BO¹¹⁺ at a bond length of 0.4: a two-sided bound from Temple's inequality, with a James–Coolidge function

Electrons 1 and 2 move around two fixed nuclei on the z axis: A, of charge 8, at z = −0.2, and B, of charge 5, at z = 0.2. Electron 1's distances from them are a₁ and b₁, electron 2's are a₂ and b₂, u is the distance between the electrons, and ∇ acts on the coordinates of both. E is the ground-state energy. In atomic units, without the constant Coulomb energy between A and B,
  H = −∇²/2 + V, with V = −8/a₁ − 8/a₂ − 5/b₁ − 5/b₂ + 1/u.
The task is to bound E from both sides, without a basis set. Proved bounds are rounded outwards at each step, starting from unrounded values, and the window comes from the printed bounds.

Use the prolate spheroidal coordinates λ₁ = (a₁ + b₁)/0.4 and μ₁ = (a₁ − b₁)/0.4, let p₁ = λ₁² − μ₁², and likewise for electron 2, so that V = 1/u − 65λ₁/p₁ − 65λ₂/p₂ + 15μ₁/p₁ + 15μ₂/p₂. The ground state is unique and positive, so it is a function of λ₁, μ₁, λ₂, μ₂ and u that is symmetric in 1 and 2. With Δ = ∇²,
  |∇λ₁|² = 25(λ₁² − 1)/p₁, |∇μ₁|² = 25(1 − μ₁²)/p₁, |∇u|² = 2, Δλ₁ = 50λ₁/p₁, Δμ₁ = −50μ₁/p₁, Δu = 4/u,
  ∇λ₁·∇u = (λ₁(p₁ − λ₂² − μ₂² + 25u²) + 2λ₂μ₁μ₂)/(2up₁),
  ∇μ₁·∇u = −(μ₁(−p₁ − λ₂² − μ₂² + 25u²) + 2λ₁λ₂μ₂)/(2up₁),
and likewise with 1 and 2 exchanged. The other products of gradients are 0.

Let E₁ be the next level among states of this form. On these states (H − E)(H − E₁) ≥ 0, as no level lies between. For a trial state with mean ⟨H⟩ < E₁ and variance σ² = ⟨H²⟩ − ⟨H⟩², that gives
  ⟨H⟩ − σ²/(E₁ − ⟨H⟩) ≤ E ≤ ⟨H⟩ (Temple's inequality).
E₁ may be replaced by a proved lower bound that is still above ⟨H⟩, but not by a variational estimate, which is too high. So first bound E₁ from below.

Leaving out the repulsion can only lower each level, and leaves sums of two orbital energies. The two orbitals have opposite angular momenta about the axis, and a larger angular momentum costs more. The lowest such state of this form is 1σ², and every other is at least as high as 1σ2σ or 1π².

To bound the orbital energies from below, let T = (k² − ∇²)/2 for one electron, and let −U be its attraction to the nuclei. By the Birman–Schwinger principle, it has as many levels below −k²/2 as kT⁻¹U has eigenvalues above k. For one nucleus of charge Z, that operator's eigenvalues are Z/n, and its eigenfunctions are the Sturmians of shell n, which are hydrogen-like orbitals that all have the exponent k. Keep the shells n ≤ N on each nucleus, and raise its other eigenvalues to Z/(N + 1). The result is the constant 13/(N + 1) plus an operator of finite rank, whose eigenvalues come from the Sturmians' overlaps, such as (1 + kR) exp(−kR) for two 1s Sturmians a distance R apart. Solving for k, separately for each parity in x and y, gives these lower bounds:
  orbital | N = 1 | N = 2 | N = 3
  1σ | −55.55 | −48.55 | −46.67
  2σ | −39.57 | −30.60 | −28.63
  1π | −21.14 | −17.92 | −17.42
Those for N = 3 were verified in interval arithmetic. They give −75.30 for 1σ2σ and −34.84 for 1π², which proves E₁ ≥ −75.3.

Now take ψ = P exp(−S), with P a polynomial and S = α(λ₁ + λ₂) + β(μ₁ + μ₂). Then
  Hψ = (WP + ∇S·∇P − ΔP/2) exp(−S), with W = V + ΔS/2 − |∇S|²/2.
If every term of P has a factor 1 + u/2 or u², the pole 1/u cancels. The variance is the mean square of Hψ/ψ − ⟨H⟩, the deviation of the local energy. The tables of regions show where that is large, but do not steer the search. Each round screens the unused terms in a fixed list of 46, with rough integrals and exponents. It shortlists the three that look best and, at random, up to three that look poorer, optimizes these more accurately, and keeps whichever gives the least σ². From round 4 on, it also keeps the runner-up, not counting near-ties, if that cuts σ² by a further 12% or so. For each state that is kept, P is optimized again after S is rounded. These rounds are only computed, and the last state is then treated rigorously.

Start with S = 1.7(λ₁ + λ₂) + 1.5(μ₁ + μ₂) and P = 1 + u/2.
Then ⟨H⟩ ≈ −84.60 and σ² ≈ 38. Temple's correction is about 38/9.3 ≈ 4.1.

Round 1. Of five regions, which may overlap, these have the largest shares of the variance:
  region | probability | share of σ² | mean deviation there
  an electron within 0.05 of a nucleus | 9% | 33% | within ±0.5
  an electron over 0.3 from both nuclei | 23% | 14% | 0.9
  μ₁μ₂ < −0.4 | 1% | 43% | −21
With the parameters that minimize σ² for each shortlisted term:
  term | its coefficient | ⟨H⟩ | σ²
  (1 + u/2)(λ₁μ₁² + λ₂μ₂²) | 0.19 | −85.31 | 29.0
  (1 + u/2)(μ₁² + μ₂²) | 0.51 | −85.76 | 16.4
  u²(μ₁ + μ₂) | 0.28 | −84.76 | 35.0
  λ₁λ₂u² | −0.065 | −84.71 | 36.0
  (1 + u/2)(λ₁μ₂² + λ₂μ₁²) | 0.14 | −85.46 | 28.1
Keep (1 + u/2)(μ₁² + μ₂²). Rounded, S = 1.75(λ₁ + λ₂) + 0.86(μ₁ + μ₂) and P = (1 + u/2)(1 + 0.5(μ₁² + μ₂²)).
Then ⟨H⟩ ≈ −85.76 and σ² ≈ 17. Temple's correction is about 17/10 ≈ 1.7.

Round 2. Of five regions, which may overlap, these have the largest shares of the variance:
  region | probability | share of σ² | mean deviation there
  u < 0.2 | 25% | 25% | −2.2
  an electron within 0.05 of a nucleus | 8% | 50% | −2
  μ₁μ₂ < −0.4 | 6% | 36% | −3
With the parameters that minimize σ² for each shortlisted term:
  term | its coefficient | ⟨H⟩ | σ²
  (1 + u/2)(λ₁μ₁² + λ₂μ₂²) | −0.081 | −85.75 | 15.8
  (1 + u/2)(μ₁³ + μ₂³) | 0.14 | −85.80 | 11.2
  u²(μ₁³ + μ₂³) | 0.69 | −85.81 | 10.9
  (1 + u/2)(μ₁²μ₂ + μ₁μ₂²) | −0.16 | −85.80 | 11.7
Keep u²(μ₁³ + μ₂³). Rounded, S = 1.74(λ₁ + λ₂) + 0.88(μ₁ + μ₂) and P = (1 + u/2)(1 + 0.55(μ₁² + μ₂²)) + 0.7u²(μ₁³ + μ₂³).
Then ⟨H⟩ ≈ −85.81 and σ² ≈ 11. Temple's correction is about 11/11 ≈ 1.0.

Round 3. Of five regions, which may overlap, these have the largest shares of the variance:
  region | probability | share of σ² | mean deviation there
  u < 0.2 | 26% | 25% | −1.0
  an electron within 0.05 of a nucleus | 8% | 55% | −1
  μ₁μ₂ < −0.4 | 6% | 36% | −3
With the parameters that minimize σ² for each shortlisted term:
  term | its coefficient | ⟨H⟩ | σ²
  u⁴(μ₁ + μ₂) | no gain (meaning under about 1%)
  (1 + u/2)(λ₁μ₁ + λ₂μ₂) | −0.034 | −85.80 | 10.7
  u² | −0.48 | −85.82 | 9.46
  (1 + u/2)(μ₁³ + μ₂³) | 0.096 | −85.82 | 9.23
  (1 + u/2)(μ₁²μ₂ + μ₁μ₂²) | −0.095 | −85.82 | 9.59
Keep (1 + u/2)(μ₁³ + μ₂³). Rounded, S = 1.75(λ₁ + λ₂) + 0.93(μ₁ + μ₂) and P = (1 + u/2)(1 + 0.6(μ₁² + μ₂²) + 0.1(μ₁³ + μ₂³)) + 0.5u²(μ₁³ + μ₂³).
Then ⟨H⟩ ≈ −85.82 and σ² ≈ 9.3. Temple's correction is about 9.3/11 ≈ 0.85.

Round 4. Of five regions, which may overlap, these have the largest shares of the variance:
  region | probability | share of σ² | mean deviation there
  u < 0.2 | 27% | 32% | −0.7
  an electron within 0.05 of a nucleus | 8% | 49% | −1
  μ₁μ₂ < −0.4 | 6% | 31% | −2
With the parameters that minimize σ² for each shortlisted term:
  term | its coefficient | ⟨H⟩ | σ²
  u² | −0.47 | −85.82 | 7.90
  (1 + u/2)(λ₁μ₂² + λ₂μ₁²) | 0.071 | −85.82 | 8.21
  (1 + u/2)(μ₁²μ₂ + μ₁μ₂²) | −0.082 | −85.82 | 8.12
  (1 + u/2)(λ₁²μ₂ + λ₂²μ₁) | −0.012 | −85.82 | 8.94
  (1 + u/2)(λ₁³ + λ₂³) | −0.0033 | −85.82 | 9.00
  (1 + u/2)(λ₁²λ₂ + λ₁λ₂²) | −0.0027 | −85.82 | 9.13
The table's best two together give σ² ≈ 6.75.
Keep u² and (1 + u/2)(μ₁²μ₂ + μ₁μ₂²). Rounded, S = 1.73(λ₁ + λ₂) + 0.88(μ₁ + μ₂) and P = (1 + u/2)(1 + 0.6(μ₁² + μ₂²) + 0.083(μ₁³ + μ₂³) − 0.08(μ₁²μ₂ + μ₁μ₂²)) + 0.22u²(μ₁³ + μ₂³) − 0.5u².
Then ⟨H⟩ ≈ −85.82 and σ² ≈ 7.0. Temple's correction is about 7.0/11 ≈ 0.64.

Round 5. Of five regions, which may overlap, these have the largest shares of the variance:
  region | probability | share of σ² | mean deviation there
  u < 0.2 | 28% | 27% | −0.1
  an electron within 0.05 of a nucleus | 8% | 47% | within ±0.5
  μ₁μ₂ < −0.4 | 6% | 36% | −2
With the parameters that minimize σ² for each shortlisted term:
  term | its coefficient | ⟨H⟩ | σ²
  λ₁λ₂u² | no gain
  u³(μ₁² + μ₂²) | 0.44 | −85.83 | 6.36
  μ₁μ₂u² | −0.54 | −85.84 | 6.15
  (1 + u/2)(μ₁ + μ₂) | −0.077 | −85.82 | 6.66
One more, within 2% of the best, is left out of the table.
Keep μ₁μ₂u². Rounded, S = 1.73(λ₁ + λ₂) + 0.88(μ₁ + μ₂) and P = (1 + u/2)(1 + 0.57(μ₁² + μ₂²) + 0.09(μ₁³ + μ₂³) − 0.09(μ₁²μ₂ + μ₁μ₂²)) + 0.2u²(μ₁³ + μ₂³) − 0.5u² − 0.5μ₁μ₂u².
Then ⟨H⟩ ≈ −85.84 and σ² ≈ 6.2. Temple's correction is about 6.2/11 ≈ 0.56.

Round 6. With the parameters that minimize σ² for each shortlisted term:
  term | its coefficient | ⟨H⟩ | σ²
  (1 + u/2)(λ₁²μ₂ + λ₂²μ₁) | −0.019 | −85.84 | 5.61
  (1 + u/2)(λ₁μ₂ + λ₂μ₁) | −0.068 | −85.84 | 5.40
  u²(λ₁μ₁μ₂ + λ₂μ₁μ₂) | 0.42 | −85.84 | 5.55
  u⁴ | no gain
  u³(μ₁³ + μ₂³) | −0.40 | −85.84 | 6.08
  u³(λ₁ + λ₂) | no gain
Keep (1 + u/2)(λ₁μ₂ + λ₂μ₁). Rounded, S = 1.76(λ₁ + λ₂) + 0.8(μ₁ + μ₂) and P = (1 + u/2)(1 + 0.56(μ₁² + μ₂²) + 0.05(μ₁³ + μ₂³) − 0.15(μ₁²μ₂ + μ₁μ₂²) − 0.07(λ₁μ₂ + λ₂μ₁)) + 0.3u²(μ₁³ + μ₂³) − 0.4u² − 0.9μ₁μ₂u².
Then ⟨H⟩ ≈ −85.84 and σ² ≈ 5.5. Temple's correction is about 5.5/11 ≈ 0.50.

Round 7. Of five regions, which may overlap, these have the largest shares of the variance:
  region | probability | share of σ² | mean deviation there
  u < 0.2 | 28% | 28% | 0.4
  an electron within 0.05 of a nucleus | 8% | 48% | within ±0.5
  μ₁μ₂ < −0.4 | 6% | 34% | within ±0.5
With the parameters that minimize σ² for each shortlisted term:
  term | its coefficient | ⟨H⟩ | σ²
  μ₁μ₂u³ | 1.1 | −85.84 | 5.24
  u²(λ₁μ₁ + λ₂μ₂) | −0.12 | −85.84 | 5.23
  (1 + u/2)(λ₁³ + λ₂³) | no gain
  u²(λ₁μ₁μ₂ + λ₂μ₁μ₂) | 0.43 | −85.84 | 4.88
  u²(μ₁² + μ₂²) | 0.19 | −85.84 | 5.31
One more, within 2% of the best, is left out of the table.
Keep u²(λ₁μ₁μ₂ + λ₂μ₁μ₂). Rounded, S = 1.76(λ₁ + λ₂) + 0.81(μ₁ + μ₂) and P = (1 + u/2)(1 + 0.55(μ₁² + μ₂²) + 0.05(μ₁³ + μ₂³) − 0.14(μ₁²μ₂ + μ₁μ₂²) − 0.06(λ₁μ₂ + λ₂μ₁)) + 0.3u²(μ₁³ + μ₂³) − 0.3u² − 2.3μ₁μ₂u² + 0.4u²(λ₁μ₁μ₂ + λ₂μ₁μ₂).
Then ⟨H⟩ ≈ −85.85 and σ² ≈ 5.0. Temple's correction is about 5.0/11 ≈ 0.45.

Round 8. With the parameters that minimize σ² for each shortlisted term:
  term | its coefficient | ⟨H⟩ | σ²
  μ₁μ₂(1 + u/2) | no gain
  u³(μ₁² + μ₂²) | 0.32 | −85.84 | 4.73
  (1 + u/2)(λ₁μ₁² + λ₂μ₂²) | −0.054 | −85.85 | 4.69
  (1 + u/2)(λ₁μ₂² + λ₂μ₁²) | no gain
  (1 + u/2)(λ₁ + λ₂) | 0.13 | −85.85 | 4.58
  u³ | no gain
Keep (1 + u/2)(λ₁ + λ₂). Rounded, S = 1.8(λ₁ + λ₂) + 0.8(μ₁ + μ₂) and P = (1 + u/2)(1 + 0.7(μ₁² + μ₂²) + 0.06(μ₁³ + μ₂³) − 0.2(μ₁²μ₂ + μ₁μ₂²) − 0.09(λ₁μ₂ + λ₂μ₁) + 0.1(λ₁ + λ₂)) + 0.3u²(μ₁³ + μ₂³) − 0.6u² − 3μ₁μ₂u² + 0.5u²(λ₁μ₁μ₂ + λ₂μ₁μ₂).
Then ⟨H⟩ ≈ −85.84 and σ² ≈ 4.7. Temple's correction is about 4.7/11 ≈ 0.43.

Round 9. Of five regions, which may overlap, these have the largest shares of the variance:
  region | probability | share of σ² | mean deviation there
  u < 0.2 | 27% | 34% | 0.4
  an electron within 0.05 of a nucleus | 8% | 45% | 0.1
  μ₁μ₂ > 0.4 | 34% | 31% | 0.7
With the parameters that minimize σ² for each shortlisted term:
  term | its coefficient | ⟨H⟩ | σ²
  u²(μ₁² + μ₂²) | 0.63 | −85.85 | 4.18
  u³(λ₁ + λ₂) | no gain
  (1 + u/2)(λ₁²μ₂ + λ₂²μ₁) | no gain
Two more, within 2% of the best, are left out of the table.
Keep u²(μ₁² + μ₂²). Rounded, S = 1.83(λ₁ + λ₂) + 0.8(μ₁ + μ₂) and P = (1 + u/2)(1 + 0.76(μ₁² + μ₂²) + 0.04(μ₁³ + μ₂³) − 0.2(μ₁²μ₂ + μ₁μ₂²) − 0.1(λ₁μ₂ + λ₂μ₁) + 0.19(λ₁ + λ₂)) + 0.6u²(μ₁³ + μ₂³) − u² − 3μ₁μ₂u² + 0.6u²(λ₁μ₁μ₂ + λ₂μ₁μ₂) + 0.6u²(μ₁² + μ₂²).
Then ⟨H⟩ ≈ −85.85 and σ² ≈ 4.3. Temple's correction is about 4.3/11 ≈ 0.39.

Round 10. With the parameters that minimize σ² for each shortlisted term:
  term | its coefficient | ⟨H⟩ | σ²
  (1 + u/2)(λ₁μ₂² + λ₂μ₁²) | 0.13 | −85.85 | 3.88
  u³(μ₁² + μ₂²) | no gain
  μ₁μ₂(1 + u/2) | −0.15 | −85.85 | 4.04
  (1 + u/2)(λ₁μ₁² + λ₂μ₂²) | −0.047 | −85.85 | 4.11
Keep (1 + u/2)(λ₁μ₂² + λ₂μ₁²). Rounded, S = 1.9(λ₁ + λ₂) + 0.8(μ₁ + μ₂) and P = (1 + u/2)(1 + 0.94(μ₁² + μ₂²) + 0.06(μ₁³ + μ₂³) − 0.3(μ₁²μ₂ + μ₁μ₂²) − 0.13(λ₁μ₂ + λ₂μ₁) + 0.5(λ₁ + λ₂) + 0.16(λ₁μ₂² + λ₂μ₁²)) + u²(μ₁³ + μ₂³) − 1.6u² − 5.5μ₁μ₂u² + u²(λ₁μ₁μ₂ + λ₂μ₁μ₂) + 0.9u²(μ₁² + μ₂²).
Then ⟨H⟩ ≈ −85.85 and σ² ≈ 4.0. Temple's correction is about 4.0/11 ≈ 0.36.

Round 11. Of five regions, which may overlap, these have the largest shares of the variance:
  region | probability | share of σ² | mean deviation there
  u < 0.2 | 27% | 33% | 0.1
  an electron within 0.05 of a nucleus | 8% | 43% | 0.2
  μ₁μ₂ > 0.4 | 33% | 30% | 0.2
With the parameters that minimize σ² for each shortlisted term:
  term | its coefficient | ⟨H⟩ | σ²
  (1 + u/2)(λ₁λ₂μ₁ + λ₁λ₂μ₂) | −0.081 | −85.85 | 3.65
  u³(μ₁²μ₂ + μ₁μ₂²) | 1.1 | −85.85 | 3.82
  (1 + u/2)(λ₁μ₁ + λ₂μ₂) | −0.079 | −85.85 | 3.73
  μ₁μ₂u³ | no gain
  u³(λ₁μ₁ + λ₂μ₂) | −0.20 | −85.85 | 3.83
One more, within 2% of the best, is left out of the table.
Keep (1 + u/2)(λ₁λ₂μ₁ + λ₁λ₂μ₂). Rounded, S = 1.93(λ₁ + λ₂) + 0.84(μ₁ + μ₂) and P = (1 + u/2)(1 + 0.85(μ₁² + μ₂²) + 0.08(μ₁³ + μ₂³) − 0.3(μ₁²μ₂ + μ₁μ₂²) − 0.02(λ₁μ₂ + λ₂μ₁) + 0.53(λ₁ + λ₂) + 0.2(λ₁μ₂² + λ₂μ₁²) − 0.08(λ₁λ₂μ₁ + λ₁λ₂μ₂)) + u²(μ₁³ + μ₂³) − 1.5u² − 5μ₁μ₂u² + u²(λ₁μ₁μ₂ + λ₂μ₁μ₂) + u²(μ₁² + μ₂²).
Then ⟨H⟩ ≈ −85.84 and σ² ≈ 3.7. Temple's correction is about 3.7/11 ≈ 0.34.
In one more round, the best shortlisted term cuts σ² by less than 4%, so stop here.

For the last state kept, Neumann's expansion of 1/u reduces the integrals to one dimension, where they were enclosed in interval arithmetic. One term of (Hψ)² has a factor 1/u², which that expansion can't treat. It is the square of a vector's component along the line between the electrons, and where they are close it was bounded by the whole vector's square, which adds a little to the variance. The result is ⟨H⟩ ≈ −85.8443 and σ² ≤ 3.75. Temple's correction is at most 3.75/10.5 ≤ 0.358, which proves −86.203 ≤ E ≤ −85.844, a window of 0.36.